Grand potential of free fermions on the edge-decorated cubic lattice at T = 1/2

The infinite edge-decorated cubic lattice has sites A, B, C and D in each cell (r₁,r₂,r₃). The bonds are A–C, A–C(0,0,−1), B–C, B–C(−1,0,0), C–D, C–D(0,−1,0) and their translates, where a bare letter means cell 0. Spinless fermions hop with the one-particle matrix h, whose elements are −1 on every bond, at zero chemical potential. With Boltzmann's constant 1, bound W = −T ln 2 − Ω, where Ω is the grand potential per site.

Bounds are rounded outwards (lower ones down, upper ones up), and the gaps between them come from the printed numbers.

Over h's eigenvalues ε, Ω = ⟨ε⟩/2 − T⟨ln 2cosh(ε/2T)⟩. So W is the mean of g(x) = (1/2) ln cosh(√x) over the spectrum of x = h². As a sum of T ln(1 + x/ν²) over Matsubara frequencies ν, g has derivatives of alternating sign. The absolute entries of h map the site weights (4, 4, 7, 4) to (14, 14, 24, 14), at most 7/2 times as much, so x ≤ 49/4.

Summing the squares in a row of hᵏ gives the diagonal of h²ᵏ.
At A, B and D, h²: 2×1² = 2; h⁴: 2² + 10×1² = 14; h⁶: 2×7² + 10×1² = 108; h⁸: 14² + 10×8² + 4×2² + 42×1² = 894.
At C, h²: 6×1² = 6; h⁴: 6² + 6×1² = 42; h⁶: 6×7² + 30×1² = 324; h⁸: 42² + 6×12² + 12×2² + 6×1² = 2682.

For k = 0, 1, …, the moments mₖ = ⟨xᵏ⟩ begin 1, 3, 21, 162, 1341, 11718, 106878, 1009116. The means of (49/4 − x)xᵏ begin 37/4, 63/4, 381/4, 1287/2, 18837/4, 73335/2.

A Gauss, Radau or Lobatto rule replaces the spectrum by a few weighted nodes with the same moments up to order K, fixing none, one or both ends of x's range as nodes. The others are the roots of a polynomial that is orthogonal under the weight which vanishes at those ends. The rule integrates a Hermite interpolant of g, whose remainder has one sign, so rules with a node at 0 give lower bounds and the others upper bounds.
K = 1: Lobatto gives (37/49) g(0) + (12/49) g(49/4), so W ≥ 0.343.
   Gauss gives g(3), so W ≤ 0.535.
K = 2: Radau gives (4/7) g(0) + (3/7) g(7), so W ≥ 0.419.
   Radau gives 0.8770 g(63/37) + (192/1561) g(49/4) ≈ 0.2994 + 0.1727, so W ≤ 0.473.
K = 3: Lobatto gives 0.5425 g(0) + 0.4199 g(127/21) + 0.03760 g(49/4) ≈ 0 + 0.372 + 0.053, so W ≥ 0.425.
   Gauss, from the roots of 4x² − 33x + 15, gives 0.6544 g((33 − √849)/8) + 0.34556 g((33 + √849)/8) ≈ 0.0733 + 0.3624, so W ≤ 0.436.
K = 4: Radau, from the roots of 5x² − 69x + 213, gives (37/71) g(0) + 0.307396 g((69 − √501)/10) + 0.1715 g((69 + √501)/10) ≈ 0 + 0.2273 + 0.2000, so W ≥ 0.4273.
   Radau, from the roots of 3376x² − 23745x + 5667, gives 0.5991 g(0.2474) + 0.3768 g(6.786) + 0.02406 g(49/4) ≈ 0.03562 + 0.36122 + 0.03378, so W ≤ 0.4307.
K = 5: Lobatto, from the roots of 1889x² − 22893x + 61269, gives 0.5144 g(0) + 0.240327 g(3.98987) + 0.233728 g(8.12924) + 0.011518 g(49/4) ≈ 0 + 0.158923 + 0.252586 + 0.016170, so W ≥ 0.42767.
   Gauss, from the roots of 37x³ − 561x² + 1992x − 189, gives 0.5534 g(0.09754) + 0.32321 g(5.4425) + 0.12336 g(9.6221) ≈ 0.01328 + 0.26651 + 0.14870, so W ≤ 0.42849.
K = 6: Radau, from the roots of 189x³ − 3827x² + 23442x − 41919, gives 0.5091 g(0) + 0.157677 g(3.17914) + 0.2649515 g(6.780637) + 0.0682466 g(10.2889) ≈ 0 + 0.088121 + 0.253860 + 0.085858, so W ≥ 0.42783.
   Radau, from the roots of 1544403x³ − 20820071x² + 64885488x − 3530595, gives 0.5373 g(0.05539) + 0.273728 g(4.76549) + 0.180898 g(8.66010) + 0.0080977 g(49/4) ≈ 0.007373 + 0.205635 + 0.203730 + 0.011368, so W ≤ 0.42811.

Gaps are relative to the last row's midpoint, W ≈ 0.428, and some odd K are skipped.
K | W ≥ | W ≤ | gap/W
6 | 0.42783 | 0.42811 | 0.065%
7 | 0.427876 | 0.427954 | 0.018%
8 | 0.427894 | 0.427922 | 0.0065%
10 | 0.4279004 | 0.4279037 | 0.00077%
12 | 0.42790124 | 0.42790167 | 0.00010%
These rules and 14 exact moments took 0.3 s. The high-temperature series begins 3/4 − 7/8 + 9/5 − 2533/560 ≈ −2.848, with growing terms. At K = 8, knowing only x ≤ 49/2 gives W ≤ 0.427938, and having no ceiling W ≤ 0.427954, which multiply the gap by 1.6 and 2.1.

The derivatives of ½√x tanh(√x/2T) and of √x alternate too. At K = 12, the first gives the energy −0.5834901 ≤ ⟨H − μN⟩ ≤ −0.5834856 per site, hence for the entropy s = (⟨H − μN⟩ − Ω)/T, 0.3819694 ≤ s ≤ 0.3819794. The second gives −0.610 ≤ Ω ≤ −0.596 at T = 0.